Envelope bounds from Coulomb and oscillator tangents

(a) A particle in three dimensions has H = −∇² + V with V = r²/2 + 2√(r² + 1) − 1/√(r² + 1) (ħ²/2m = 1). E(n, ℓ) is the level with n radial nodes and angular momentum ℓ. Enclose E(0, 4), E(1, 2) and E(2, 1).
(b) As in (a), with V = r²/2 + 2√(r² + 1) − 8/√(r² + 1).

Bounds are rounded outwards (lower ones down, upper ones up). Percentage gaps come from the rounded numbers as printed.

(a) Here V′ = r + 2r/√(r² + 1) + r/(r² + 1)^(3/2), and
  (r²V′)′ = 3r² + 3r²/(r² + 1)^(5/2) + 2r²(2r² + 3)/(r² + 1)^(3/2) ≥ 0
  (V′/r)′ = −3r/(r² + 1)^(5/2) − 2r/(r² + 1)^(3/2) ≤ 0
So V is convex in −1/r and concave in r². It lies above each tangent A − Z/r, with levels A − Z²/(2n + 2ℓ + 2)², and below each tangent B + ω²r², with levels B + ω(4n + 2ℓ + 3).

E(0, 4). The best Coulomb contact solves r³V′ = 50, near r = 2.27. At r = 7/3, Z = r²V′ = 343/27 + 42875√58/30276 and A = V + rV′ = 49/6 + 12331√58/10092, so E ≥ 49/6 + 12331√58/10092 − (343/270 + 8575√58/60552)² > 11.95. For the oscillator r³V′ = 121/2 near 2.40. At r = 5/2, ω² = V′/(2r) = 1/2 + 62√29/841 and B = V − rV′/2 = 791√29/1682, so E ≤ 791√29/1682 + 11√(1/2 + 62√29/841) < 12.96.

E(1, 2). The best Coulomb contact solves r³V′ = 32, near r = 2.00. At r = 2, Z = r²V′ = 8 + 88√5/25 and A = V + rV′ = 6 + 89√5/25, so E ≥ 6 + 89√5/25 − (1 + 11√5/25)² > 10.02. For the oscillator r³V′ = 121/2 near 2.40. At r = 5/2, ω² = V′/(2r) = 1/2 + 62√29/841 and B = V − rV′/2 = 791√29/1682, so E ≤ 791√29/1682 + 11√(1/2 + 62√29/841) < 12.96.

E(2, 1). The best Coulomb contact solves r³V′ = 32, near r = 2.00. At r = 2, Z = r²V′ = 8 + 88√5/25 and A = V + rV′ = 6 + 89√5/25, so E ≥ 6 + 89√5/25 − (1 + 11√5/25)² > 10.02. For the oscillator r³V′ = 169/2 near 2.63. At r = 5/2, ω² = V′/(2r) = 1/2 + 62√29/841 and B = V − rV′/2 = 791√29/1682, so E ≤ 791√29/1682 + 13√(1/2 + 62√29/841) < 14.85.

The bounds, and their gap as a share of the state's kinetic energy, are
level | lower | upper | numerical (uncertified) | kinetic energy (uncertified) | gap
E(0, 4) | 11.95 | 12.96 | 12.842 | 5.22 | 19%
E(1, 2) | 10.02 | 12.96 | 12.659 | 5.16 | 57%
E(2, 1) | 10.02 | 14.85 | 14.427 | 5.94 | 81%

(b) Here V′ = r + 2r/√(r² + 1) + 8r/(r² + 1)^(3/2), and
  (r²V′)′ = 3r² + 24r²/(r² + 1)^(5/2) + 2r²(2r² + 3)/(r² + 1)^(3/2) ≥ 0
  (V′/r)′ = −24r/(r² + 1)^(5/2) − 2r/(r² + 1)^(3/2) ≤ 0
So V is convex in −1/r and concave in r².

E(0, 4). The best Coulomb contact solves r³V′ = 50, near r = 2.12. At r = 13/6, Z = r²V′ = 2197/216 + 766753√205/756450 and A = V + rV′ = 169/24 + 71486√205/126075, so E ≥ 169/24 + 71486√205/126075 − (2197/2160 + 766753√205/7564500)² > 9.06. For the oscillator r³V′ = 121/2 near 2.25. At r = 7/3, ω² = V′/(2r) = 1/2 + 141√58/1682 and B = V − rV′/2 = −1027√58/5046, so E ≤ −1027√58/5046 + 11√(1/2 + 141√58/1682) < 10.19.

E(1, 2). The best Coulomb contact solves r³V′ = 32, near r = 1.83. At r = 7/4, Z = r²V′ = 343/64 + 44247√65/33800 and A = V + rV′ = 147/32 + 3193√65/4225, so E ≥ 147/32 + 3193√65/4225 − (343/512 + 44247√65/270400)² > 6.72. For the oscillator r³V′ = 121/2 near 2.25. At r = 5/2, ω² = V′/(2r) = 1/2 + 90√29/841 and B = V − rV′/2 = −371√29/1682, so E ≤ −371√29/1682 + 11√(1/2 + 90√29/841) < 10.23.

E(2, 1). The best Coulomb contact solves r³V′ = 32, near r = 1.83. At r = 2, Z = r²V′ = 8 + 144√5/25 and A = V + rV′ = 6 + 82√5/25, so E ≥ 6 + 82√5/25 − (1 + 18√5/25)² > 6.52. For the oscillator r³V′ = 169/2 near 2.50. At r = 5/2, ω² = V′/(2r) = 1/2 + 90√29/841 and B = V − rV′/2 = −371√29/1682, so E ≤ −371√29/1682 + 13√(1/2 + 90√29/841) < 12.30.

The bounds, and their gap as a share of the state's kinetic energy, are
level | lower | upper | numerical (uncertified) | kinetic energy (uncertified) | gap
E(0, 4) | 9.06 | 10.19 | 9.937 | 5.92 | 19%
E(1, 2) | 6.72 | 10.23 | 9.471 | 5.82 | 60%
E(2, 1) | 6.52 | 12.30 | 11.313 | 6.53 | 89%